Electrons at fillings 1/7, 3/10 and 1/2 of the n = 3 Landau level, with softened Coulomb repulsion

Spin-polarized electrons on the infinite plane are confined to the n = 3 Landau level, with ν particles per flux quantum. Lengths are in magnetic lengths ℓ, and energies in e²/ℓ. The Coulomb law is softened over a length 1.5. The pair potential is v(r) = 1/√(r² + 2.25), with transform v̂(k) = 2π exp(−1.5k)/k. The level's form factor is F = 1 − (3/2)x + (3/8)x² − (1/48)x³, with x = k². We bound ε, the least interaction energy per particle less the uniform mean field, in this projected model.

Bounds are rounded outwards: lower ones and their terms down, and upper ones (the trial states' energies) up. Gaps and percentages come from the printed numbers.

The guiding centres Rⱼ have a structure factor s = ⟨|Σⱼ exp(ik·Rⱼ)|²⟩/N ≥ 0, averaged over angles and without the mean density's peak. Write x = k² and [f] = ∫s f exp(−x/2) dx. A particle has on average aₘ = 2ν − 2(−1)ᵐ + [Lₘ] ≥ 0 partners of relative angular momentum m, with Laguerre's Lₘ(x). The statistics make aₘ = 0 for even m. With U = (1 − (3/2)x + (3/8)x² − (1/48)x³)² v̂/(4π), ε = ε₀ + [U]/2, where ε₀ = −½∫U exp(−x/2) dx = −0.15768, rounded down. Since s ≥ 0, any W ≤ U has [W] ≤ [U]. A certificate is a W whose moment the constraints bound from below. Interval arithmetic proves each inequality for all x > 0.

Those are the pair constraints. For three-fermion operators O, ⟨O†O + OO†⟩ ≥ 0 gives matrix conditions on the same unknowns. T2 is for a pair with odd m and a hole with angular momentum j about it, up to some m + j. Its diagonal is aₘ/4 + [ψ] ≥ 1, where ψ = 2(i!/(i + l)!) xˡ Lᵢ⁽ˡ⁾(x)² exp(−x/2), i = min(m, j) and l = |m − j|. T1 is for three particles, up to some total angular momentum, and starts with 3a₁ + a₃ ≥ 16 − 16/(3ν).

ν = 1/7.
W = 0.00272L₀ − 0.0001L₂ + 0.00078L₃ + 0.00127L₄ + 0.00156L₅ + 0.00113L₆ + 0.00063L₇ = 0.00799 − 0.02621x + 0.05564x²/2 − 0.06611x³/6 + 0.04807x⁴/24 − 0.02157x⁵/120 + 0.00554x⁶/720 − 0.00063x⁷/5040 ≤ U

x | 0.5 | 0.8 | 2 | 3.9 | 7 | 9.6 | 15
U | 0.02849 | 0.00013 | 0.01884 | 0.00191 | 0.01068 | 0.01151 | 0.02142
W | 0.00058 | −0.00005 | 0.00547 | 0.00186 | −0.00134 | 0.01091 | −0.1254

So [W] = 0.0041 − 0.01598ν + 0.00078a₃ + 0.00156a₅ + 0.00063a₇, and ε ≥ −0.15768 + 0.00090 = −0.15678.

ν = 3/10.
W = 0.000299L₀ + 0.000258L₂ + 0.000011L₄ + 0.000152L₅ + 0.000207L₆ + 0.000119L₇ = 0.001046 − 0.003395x + 0.007448x²/2 − 0.009869x³/6 + 0.008041x⁴/24 − 0.003893x⁵/120 + 0.00104x⁶/720 − 0.000119x⁷/5040 ≤ U

x | 0.5 | 0.8 | 2 | 4.7 | 7 | 10.6 | 15
U | 0.02849 | 0.00013 | 0.01884 | 0.00004 | 0.01068 | 0.00682 | 0.02142
W | 0.00009 | −2×10⁻⁶ | 0.00041 | 0.00004 | 0.00526 | 0.00681 | −0.01825

So [W] = 0.001008 − 0.002092ν + 0.000152a₅ + 0.000119a₇, and ε ≥ −0.15768 + 0.00019 = −0.15749.

ν = 1/2. No short certificate was found that gains much.

Upper bounds come from Hartree–Fock states. Uniform occupation gives νε₀, and each density wave adds its direct energy less its exchange.

State | ν = 1/7 | ν = 3/10 | ν = 1/2
uniform occupation | −0.0225 | −0.0473 | −0.0788
stripes | −0.1323 (period 7.6) | −0.1446 (period 7.2) | −0.1499 (period 7.2)
triangular Wigner crystal | −0.1468 | −0.1445 | −0.1486
triangular crystal of 2-particle bubbles | −0.1386 | −0.1480 | −0.1471
triangular crystal of 3-particle bubbles | −0.1087 | −0.1496 | −0.1489
triangular crystal of 4-particle bubbles | – | −0.1429 | −0.1506
triangular crystal of 5-particle bubbles | – | −0.1299 | −0.1501

Optimized lower bounds follow, first from the pair constraints up to a given m, and last with one group of them left out.

Constraints | ν = 1/7 | ν = 3/10 | ν = 1/2 | Time
s ≥ 0 alone | −0.1577 | −0.1577 | −0.1577 | –
m ≤ 1 | −0.1577 | −0.1577 | −0.1577 | 0.1 s
m ≤ 3 | −0.1577 | −0.1577 | −0.1577 | 0.05 s
m ≤ 5 | −0.1577 | −0.1577 | −0.1577 | 0.05 s
m ≤ 7 | −0.1568 | −0.1575 | −0.1577 | 0.09 s
m ≤ 11 | −0.1546 | −0.1574 | −0.1577 | 0.09 s
m ≤ 15 | −0.1544 | −0.1574 | −0.1577 | 0.1 s
m ≤ 19 | −0.1544 | −0.1574 | −0.1577 | 0.1 s
pairs and T1 to 15 | −0.1544 | −0.1574 | −0.1571 | 0.3 s
pairs and T2 to 4 | −0.1544 | −0.1573 | −0.1577 | 0.2 s
pairs and T2 to 10 | −0.1544 | −0.1564 | −0.1568 | 0.6 s
pairs and T1 to 15 and T2 to 16 | −0.1543 | −0.1562 | −0.1566 | 2.2 s
m ≤ 19 without the statistics' zeros | −0.1544 | −0.1574 | −0.1577 | –
m ≤ 19 without aₘ ≥ 0 | −0.1577 | −0.1577 | −0.1577 | –

With gaps relative to the best trial state's gain over uniform occupation:
At ν = 1/7, −0.1543 ≤ ε ≤ −0.1468 (6.0%); T1 and T2 close 1.3% of the gap that pairs leave.
At ν = 3/10, −0.1562 ≤ ε ≤ −0.1496 (6.5%); T1 and T2 close 15% of the gap that pairs leave.
At ν = 1/2, −0.1566 ≤ ε ≤ −0.1506 (8.4%); T1 and T2 close 15% of the gap that pairs leave.

The first amplitudes at the relaxations' optima are uncertified, and 0 means under 0.0005. They're left out for ν = 1/2.

m | 1 | 3 | 5 | 7
pseudopotential Vₘ | 0.268 | 0.237 | 0.212 | 0.190
ν = 1/7: aₘ with pair constraints | 0.19 | 0 | 0 | 0
with T1 and T2 | 0.20 | 0 | 0 | 0
in the best trial state | 0 | 0.01 | 0.10 | 0.39
ν = 3/10: aₘ with pair constraints | 1.79 | 0 | 0 | 0
with T1 and T2 | 1.44 | 0.34 | 0.06 | 0.46
in the best trial state | 1.50 | 0.54 | 0.23 | 0.62